Stacking of close-packed layers, with J₁, J₂, J₃, J₄, J₅ and K

An infinite stack of close-packed layers has each layer in position A, B or C, unlike the one below. Let σᵢ = +1 if the step to layer i is A→B, B→C or C→A, and −1 otherwise. The energy is the sum over i of w = −J₁σᵢ₋₁σᵢ − J₂σᵢ₋₂σᵢ − J₃σᵢ₋₃σᵢ − J₄σᵢ₋₄σᵢ − J₅σᵢ₋₅σᵢ − Kσᵢ₋₅σᵢ₋₃σᵢ₋₂σᵢ. Bound the least energy per layer, E₀, over all sequences, for (J₁, J₂, J₃, J₄, J₅, K) = (−3, −1, −2, 1, 2, −1) and (−3, −1, −1, −2, 1, 1).

Call a layer h if its two neighbours have the same position, and c otherwise. Then σ changes sign exactly at the h layers, so the letters fix every term. A sequence is a walk v → v′ on 16 states, the last four symbols, and w(x) is the cost of appending x. For any function u, u(v′) − u(v) telescopes, so E₀ ≥ min [w + u(v′) − u(v)] over all steps. Any cycle's mean cost is an upper bound, and the best u reaches the minimum mean cycle.

For (−3, −1, −2, 1, 2, −1), no step is cheaper than appending h to chcc, so E₀ ≥ −3 − 1 − 2 − 1 − 2 + 1 = −8. Howard's policy iteration chooses one step p from each state, at first the cheapest. It keeps the best cycle, reroutes the states that miss it, and solves u(v) = w − (cycle mean) + u(v′) along p. The next round takes the steps of least w + u(v′). The table gives each round's p, after rerouting, and its u.

v | w(c) | w(h) | p₁ | u₁ | p₂ | u₂
cccc | 4 | −4 | h | 26/5 | h | 22/5
ccch | 2 | −2 | h | 6 | c | 26/5
cchc | 6 | −6 | h | 0 | h | 0
cchh | 0 | 0 | c | 24/5 | c | 24/5
chcc | 8 | −8 | h | −8/5 | h | −8/5
chch | −2 | 2 | c | 14/5 | c | 14/5
chhc | −2 | 2 | c | 8/5 | c | 8/5
chhh | 8 | −8 | h | 22/5 | h | 22/5
hccc | 6 | −6 | h | 16/5 | h | 12/5
hcch | 0 | 0 | c | 16/5 | c | 16/5
hchc | 0 | 0 | c | 8/5 | c | 8/5
hchh | 6 | −6 | h | 8/5 | h | 8/5
hhcc | 6 | −6 | h | 2/5 | h | 2/5
hhch | 0 | 0 | c | 24/5 | c | 24/5
hhhc | 4 | −4 | h | 4 | h | 4
hhhh | 2 | −2 | c | 46/5 | c | 46/5

Gaps are relative to the full range of the energy per layer, from the minimum to the maximum mean cycle, 36/5.
Round 1: repeating (hcchc) = 15R gives E₀ ≤ −16/5. The worst step, ccch → cchc, gives E₀ ≥ 2 − 6 = −4, a gap of 11%.
Round 2: repeating (hcchc) = 15R gives E₀ ≤ −16/5. Take u = u₂. Then no excess Δ = w + u(v′) − u(v) + 16/5 is negative:

v | u | Δ(c) | Δ(h)
cccc | 22/5 | 36/5 | 0
ccch | 26/5 | 0 | 4/5
cchc | 0 | 38/5 | 0
cchh | 24/5 | 0 | 14/5
chcc | −8/5 | 76/5 | 0
chch | 14/5 | 0 | 4
chhc | 8/5 | 0 | 42/5
chhh | 22/5 | 54/5 | 0
hccc | 12/5 | 56/5 | 0
hcch | 16/5 | 0 | 24/5
hchc | 8/5 | 0 | 22/5
hchh | 8/5 | 46/5 | 0
hhcc | 2/5 | 56/5 | 0
hhch | 24/5 | 0 | 0
hhhc | 4 | 18/5 | 0
hhhh | 46/5 | 0 | 6/5

Δ vanishes along chch → hchc → chcc → hcch → cchc → chch, which repeats (cchch), the polytype 15R with layers ABCACBCABACABCB, so E₀ = (3J₂ + 3J₃ − J₁ − J₄ − 5J₅ − K)/5 = −16/5. The only other such cycle, (chhhh) = 15R, shares no state with it, so there is no residual entropy. Now vary J₂ alone. As E₀ is concave, certificates at the crossings and limits (not shown) prove the whole table.

a ground state | E₀ | range
(ch) = 4H | J₂ | J₂ ≤ −13/2
(cchch) = 15R | (3J₂ − 13)/5 | −13/2 ≤ J₂ ≤ −1
(chhhh) = 15R | (−17 − J₂)/5 | −1 ≤ J₂ ≤ 1/2
(h) = 2H | −3 − J₂ | J₂ ≥ 1/2

For (−3, −1, −1, −2, 1, 1), no step is cheaper than appending h to hccc, so E₀ ≥ −3 − 1 − 1 − 2 − 1 − 1 = −9.

v | w(c) | w(h) | p₁ | u₁ | p₂ | u₂ | p₃ | u₃ | p₄ | u₄ | p₅ | u₅
cccc | 5 | −5 | h | −8 | h | 2/3 | h | 2/3 | h | −1/2 | h | −1/2
ccch | 1 | −1 | h | −4 | c | 10/3 | c | 10/3 | h | 1 | h | 1
cchc | 1 | −1 | h | −4 | c | 0 | c | 0 | h | 7/2 | h | 7/2
cchh | 5 | −5 | h | −4 | c | 12 | h | 16/3 | h | −3/2 | h | −3/2
chcc | 5 | −5 | h | −10 | h | −10/3 | h | −10/3 | h | 5/2 | h | 5/2
chch | 1 | −1 | h | −4 | c | 10/3 | c | 10/3 | h | 1 | h | 1
chhc | 5 | −5 | h | −12 | h | 14/3 | h | 14/3 | h | −9/2 | h | −9/2
chhh | 1 | −1 | h | 0 | c | 8 | c | 8 | c | 0 | c | 0
hccc | 9 | −9 | h | −12 | h | −10/3 | h | −10/3 | h | −9/2 | h | −9/2
hcch | −3 | 3 | c | −6 | c | −2/3 | c | −2/3 | c | 4 | c | 4
hchc | 1 | −1 | h | −4 | c | 0 | c | 0 | c | 7 | h | 7/2
hchh | 5 | −5 | h | −4 | c | 12 | h | 16/3 | h | −3/2 | h | −3/2
hhcc | 1 | −1 | h | −6 | h | 2/3 | c | 0 | c | 0 | c | 0
hhch | 5 | −5 | h | −8 | c | 22/3 | c | 22/3 | h | −3 | h | −3
hhhc | 5 | −5 | h | −12 | h | 14/3 | h | 14/3 | h | −9/2 | h | −9/2
hhhh | 1 | −1 | h | 0 | c | 8 | c | 8 | c | 0 | c | 0

Gaps are relative to the full range, 17/2.
Round 1: repeating (h) = 2H gives E₀ ≤ −1. A worst step, chhh → hhhc, gives E₀ ≥ 1 − 12 = −11, a gap of 118%.
Round 2: repeating (chc) = 6H gives E₀ ≤ −7/3. A worst step, cchh → chhh, gives E₀ ≥ −5 + 8 − 12 = −9, a gap of 78%.
Round 3: repeating (chc) = 6H gives E₀ ≤ −7/3. The worst step, hhch → hchh, gives E₀ ≥ −5 + 16/3 − 22/3 = −7, a gap of 55%.
Round 4: repeating (chhh) = 8H gives E₀ ≤ −7/2. The worst step, hchc → chch, gives E₀ ≥ −1 + 1 − 7 = −7, a gap of 41%.
Round 5: repeating (chhh) = 8H gives E₀ ≤ −7/2. Take u = u₅. Then no excess Δ = w + u(v′) − u(v) + 7/2 is negative:

v | u | Δ(c) | Δ(h)
cccc | −1/2 | 17/2 | 0
ccch | 1 | 7 | 0
cchc | 7/2 | 7/2 | 0
cchh | −3/2 | 11/2 | 0
chcc | 5/2 | 3/2 | 0
chch | 1 | 7 | 0
chhc | −9/2 | 13 | 0
chhh | 0 | 0 | 5/2
hccc | −9/2 | 33/2 | 0
hcch | 4 | 0 | 1
hchc | 7/2 | 7/2 | 0
hchh | −3/2 | 11/2 | 0
hhcc | 0 | 0 | 13/2
hhch | −3 | 15 | 0
hhhc | −9/2 | 13 | 0
hhhh | 0 | 0 | 5/2

Δ vanishes along chhh → hhhc → hhch → hchh → chhh, which repeats (chhh), the polytype 8H with layers ABCBCBAB, so E₀ = (J₁ − J₃ + 2J₄ − J₅)/2 = −7/2. No other cycle ties. A cheapest fault, …(chhh) hchhh (chhh)…, pays 5/2 on chhh → hhhh. Now vary K alone.

a ground state | E₀ | range
(cccchchhhhch) = 36R | (3K − 2)/3 | K ≤ −22/3
(chhhh) = 15R | (3K − 18)/5 | −22/3 ≤ K ≤ 1/6
(chhh) = 8H | −7/2 | 1/6 ≤ K ≤ 13/6
(cch) = 6H | (−4 − 3K)/3 | K ≥ 13/6